Density-matrix conditions for a C₁₁H₁₁ radical with one hexagon in the Hubbard model

The molecule is C₁₁H₁₁, with the SMILES [CH2]C(=C)C=C1C=CC(=C)C=C1. Its 11 carbons, numbered in that order, have one π orbital each, and the 11 bonds are 1–2–3, 4–5–6–7–8–9, 10–11, 2–4, 5–11 and 8–10. The Hamiltonian is H = −t Σ hᵢⱼ + U Σ nᵢ↑nᵢ↓, where hᵢⱼ = Σσ (c†ᵢσ cⱼσ + h.c.) hops along a bond. Here t = 1 and U = 3, so energies are in units of t.

We bound E₀, the lowest energy of this finite lattice model with 11 π electrons and any spin, by minimizing ⟨H⟩ under conditions that every two-electron density matrix obeys. The dual solutions are verified in interval arithmetic.

Bounds are rounded outwards (lower ones down, upper ones up, after a tiny safety margin that can shift even round values). Gaps, gains and their percentages come from the printed numbers.

The Hückel levels are ±2.220, ±1.810, ±1.313, ±1, ±0.268 and 0, so 11 free electrons leave an open shell, with one in the orbital at 0. The best determinant found gives E₀ ≤ −6.400 and a Lanczos vector of spin 1/2 over 213,444 determinants gives E₀ ≤ −7.322, a correlation energy of 0.922.

Averaged over spin rotations and the four permutations of the atoms that preserve H, the one- and two-electron density matrices have 1645 distinct entries, which fix ⟨H⟩ and are tied by ⟨Σnᵢ⟩ = 11 and ⟨c†c(Σnᵢ − 11)⟩ = 0. Condition D asks for ⟨A†A⟩ ≥ 0 for every combination A of products cc, which gives blocks of 66 singlet and 55 triplet pairs. Alone, it lets all 55 electron pairs take the ground state of two electrons with the one-body terms divided by 10. That energy is at least −0.4118 for a singlet and −0.4031 for a triplet, so E₀ ≥ 55×(−0.4118) = −22.6490. This puts 9.10 electrons in one orbital.

Q does the same for c†c†, and G for c†c less a constant, with 121 charge and 121 spin operators. T1 and T2 ask for ⟨A†A + AA†⟩ ≥ 0 with A made of ccc or of c†cc, in which three-electron terms cancel. Here their terms lie on at most two atoms or on one of the 14 connected triples. Symmetry splits the blocks further.

conditions | largest block | seconds | E₀ ≥ | gap/correlation energy
DQ | 40 | 3.1 | −9.645 | 252%
DG | 69 | 8.0 | −7.750 | 46%
DQG | 69 | 9.7 | −7.680 | 39%
DQG + T1 | 76 | 11 | −7.574 | 27%
DQG + T2 terms within a bond | 69 | 9.5 | −7.680 | 39%
DQG + T2 terms on any two atoms | 191 | 16 | −7.556 | 25%
DQG + T1 + T2 | 236 | 26 | −7.475 | 17%
DQG at Sᶻ = ½, without the spin average | 137 | 130 | −7.648 | 35%

The optima found violate the missing conditions by these lowest eigenvalues, for A with a unit vector of coefficients over distinct products of spin orbitals.

optimum | Q (singlet, triplet) | G (charge, spin) | T1 (spin ½, 3/2) | T2 (spin ½, 3/2)
D | −4.2, −4.2 | −15, −41 | −3.1, −2.0 | −18, −16
DQ | imposed | −0.61, −0.58 | −0.10, −0.051 | −0.60, −0.49
DG | −0.066, −0.013 | imposed | −0.056, −0.025 | −0.078, −0.027
DQG | imposed | imposed | −0.013, −0.022 | −0.031, −0.028
DQG + T1 | imposed | imposed | imposed | −0.030, −0.017

A most violated T2 operator at the DQG optimum has 3%, 97% and 0% of its weight on one, two and three atoms. Of the 0.205 that T1 and T2 gain together, T1 alone brings 52% and T2 within bonds 0%. Taking one block out of DQG lowers its unrounded bound by 0.329 for G's spin block, 0.155 for G's charge block, 0.057 for D's singlets, 0.057 for Q's singlets, 0.001 for D's triplets and 0.001 for Q's triplets. Some of the uncertified optimal moments compare with the symmetry-averaged trial state's as follows.

moment | DQ | DQG | all five | trial state
⟨n₁↑n₁↓⟩ | 0.043 | 0.067 | 0.070 | 0.075
⟨n₂↑n₂↓⟩ | 0.079 | 0.142 | 0.151 | 0.153
⟨n₄↑n₄↓⟩ | 0.059 | 0.102 | 0.115 | 0.122
⟨n₅↑n₅↓⟩ | 0.071 | 0.137 | 0.153 | 0.158
⟨n₆↑n₆↓⟩ | 0.067 | 0.125 | 0.132 | 0.137
⟨h₁₂⟩ | 1.133 | 1.042 | 1.044 | 1.064
⟨h₂₄⟩ | 0.753 | 0.881 | 0.879 | 0.821
⟨h₄₅⟩ | 1.198 | 1.039 | 1.078 | 1.111
⟨h₅₆⟩ | 0.837 | 0.925 | 0.921 | 0.888
⟨h₆₇⟩ | 1.436 | 1.284 | 1.297 | 1.340
⟨S₁·S₂⟩ | −0.730 | −0.312 | −0.293 | −0.290
⟨S₂·S₄⟩ | −0.296 | −0.207 | −0.184 | −0.158
⟨S₄·S₅⟩ | −0.730 | −0.266 | −0.273 | −0.282
⟨S₅·S₆⟩ | −0.355 | −0.202 | −0.188 | −0.167
natural occupation 5 | 1.721 | 1.478 | 1.464 | 1.517
natural occupation 6 | 1.000 | 1.000 | 1.000 | 1.000
natural occupation 7 | 0.279 | 0.522 | 0.535 | 0.483

As U varies, the first three rungs give these lower bounds.

U | best determinant | trial spin | E₀ ≤ | DQ | DG | DQG | last gap/correlation energy
−4 | −25.833 | 1/2 | −27.291 | −220.001 | −28.708 | −28.594 | 89%
1 | −10.625 | 1/2 | −10.829 | −11.479 | −10.905 | −10.890 | 30%
2 | −8.283 | 1/2 | −8.877 | −10.422 | −9.124 | −9.078 | 34%
4 | −5.086 | 1/2 | −6.115 | −9.028 | −6.680 | −6.599 | 47%
8 | −2.696 | 1/2 | −3.493 | −7.358 | −4.186 | −4.117 | 78%
16 | −1.368 | 1/2 | −1.819 | −5.555 | −2.341 | −2.311 | 109%